Band minimum with Rashba spin–orbit coupling, in a rectangular lattice with plane group pm

A spin-½ particle in the infinite plane has H = p² + 1.5 p₁σy − 1.5 p₂σx + V, where p₁ and p₂ are the components of −i∇ along ∇x and across it (on the side of ∇y), and

V = 0.3 C₁ + 0.2 C₂ + 0.2 C₃
C₁ = cos x
C₂ = cos y
C₃ = cos x sin y

The coordinates are the phases bᵢ·r of the cell's reciprocal basis, so ∇² = ∂x² + 2∂y², with energies in units of ħ²b₁²/2m. Reciprocal vectors G = (h, j) have integer entries, and |G|² = h² + 2j². Bound its least energy E₁ over all Bloch vectors.

Bounds are rounded outwards (lower ones down, upper ones up), and squared distances are rounded up. Percentages come from the printed numbers.

Term by term V ≥ −(0.3×1 + 0.2×1 + 0.2×1) = −0.7, and subdividing the cell proves V ≥ v = −0.583. First bound E₀, the least energy of p² + V, whose eigenfunction is positive and so fully symmetric.

function | t = p² | mean square
f₁ = 1 | 0 | 1
f₂ = cos x | 1 | 1/2
f₃ = cos y | 2 | 1/2
f₄ = sin y | 2 | 1/2
f₅ = cos x cos y | 3 | 1/4
f₆ = cos x sin y | 3 | 1/4
f₇ = cos 2x | 4 | 1/2
f₈ = cos 2x sin y | 6 | 1/4

C₁f₁ = f₂
C₂f₁ = f₃
C₃f₁ = f₆
Vf₁ = 0.3 f₂ + 0.2 f₃ + 0.2 f₆
C₁f₂ = (1/2) f₁ + (1/2) f₇
C₂f₂ = f₅
C₃f₂ = (1/2) f₄ + (1/2) f₈
Vf₂ = 0.15 f₁ + 0.1 f₄ + 0.2 f₅ + 0.15 f₇ + 0.1 f₈

Orthogonal to f₁ and f₂, p² + V ≥ t + v ≥ 2 − 0.583 = 1.417. So E = −0.061 is a lower bound if the Schur complement of p² + V − E on f₁ and f₂ is nonnegative. Each other function lowers that by at most the product of its couplings over t + v − E, which leaves [[a, b], [b, c]], with
a = 0.061 − 0.02/1.478 − 0.01/2.478 ≥ 0.0434
c = 0.5305 − 0.005/1.478 − 0.01/2.478 − 0.01125/3.478 − 0.0025/5.478 ≥ 0.5193
b = 0.15
As a > 0 and ac ≥ b², E₀ ≥ −0.061. From above, f₁ + u f₂ has energy (0.3 u + 0.5 u²)/(1 + 0.5 u²), and u = −0.29 gives E₀ ≤ −0.043. More functions give −0.0569 ≤ E₀ ≤ −0.0568.

Without V the least energy is min [p² − 1.5 |p|] = −0.5625, so E₁ ≥ −1.146. Multiplying the minimizing spinor plane wave by that eigenfunction gives E₁ ≤ E₀ − 0.5625 ≤ −0.619. Completing squares, H = (p₁ + 0.75σy)² + (p₂ − 0.75σx)² − 1.125 + V. A gauge field, even a matrix one, can't bring the kinetic energy below that of the spinor's modulus, so this diamagnetic inequality gives E₁ ≥ E₀ − 1.125 ≥ −1.182. Or give a share s of p² to the spin terms and the rest to V, and add the two parts' least energies. These rows include the best of s = 0.1, 0.2, …, 0.9:

s | spin part ≥ | lattice part ≥ | E₁ ≥
0.6 | −0.938 | −0.129 | −1.067
0.8 | −0.704 | −0.210 | −0.914

V's symmetries, with the spin turned to match, and time reversal leave 1/4 of the zone, a quadrilateral with corners Γ = (0, 0), X = (1/2, 0), Y = (0, 1/2) and S = (1/2, 1/2). Keep 86 spinor waves, and use H ≥ p² − 1.5 |p| − 0.583 on the rest, with |p| ≥ |G| − max |k|, in a Schur complement at energy 0.8, to get a lower matrix. Cut the domain into cells, and let μ be the lower matrix's least eigenvalue at k, which is at most the lowest band there. For any point c, μ − |k − c|² is concave in k, so its least value at the corners bounds the whole cell. With rounded entries, eight triangles give E₁ ≥ −0.754:

corners | μ there | c | squared distance to c | least difference
Γ, (0, 1/4), (1/4, 1/4) | −0.587, −0.645, −0.679 | (0.19, 0.19) | 0.109, 0.044, 0.011 | −0.696
Γ, X, (1/4, 1/4) | −0.587, −0.591, −0.679 | (0.25, 0.15) | 0.108, 0.108, 0.020 | −0.699
(0, 1/4), Y, (1/4, 1/4) | −0.645, −0.695, −0.679 | (0.11, 0.39) | 0.052, 0.037, 0.059 | −0.738
(1/4, 1/4), Y, (1/4, 1/2) | −0.679, −0.695, −0.713 | (0.16, 0.41) | 0.060, 0.042, 0.025 | −0.739
(1/4, 1/4), (1/4, 1/2), (3/8, 3/8) | −0.679, −0.713, −0.721 | (0.29, 0.41) | 0.053, 0.018, 0.010 | −0.732
(1/4, 1/4), X, (1/2, 1/4) | −0.679, −0.591, −0.692 | (0.4, 0.23) | 0.024, 0.116, 0.011 | −0.707
(1/4, 1/4), (1/2, 1/4), S | −0.679, −0.692, −0.724 | (0.4, 0.4) | 0.068, 0.055, 0.030 | −0.754
(3/8, 3/8), (1/4, 1/2), S | −0.721, −0.713, −0.724 | (0.4, 0.46) | 0.016, 0.026, 0.014 | −0.739

Ritz's value at (1/2, 7/16), found by the bisection below, gives E₁ ≤ −0.72898. The slack is the distance to the best upper bound, as a share of E₀ − E₁ ≈ 0.672. Now bisect the worst cell repeatedly, each half keeping its parent's bound if that is better. Here the corner values and distances aren't rounded.

method | E₁ ≥ | slack | time
diamagnetic | −1.182 | 67% | –
sharing, s = 0.8 | −0.914 | 28% | –
two triangles | −0.849 | 18% | 15 ms
eight triangles | −0.751 | 3.3% | 85 ms
30 triangles | −0.72912 | 0.021% | 0.3 s

So −0.72912 ≤ E₁ ≤ −0.72898. At Γ the band is at least −0.587, so the minimum isn't there. The spin terms gain between 1.19 and 1.20 times what they do without V. At other couplings:

spin–orbit terms times | E₀ − E₁ | without V | a near-best k
0.5 | [0.167, 0.168] | 0.141 | (0.36, 0.19)
1 | [0.672, 0.673] | 0.563 | (0.50, 0.44)
1.5 | [1.410, 1.411] | 1.266 | (0, 0.32)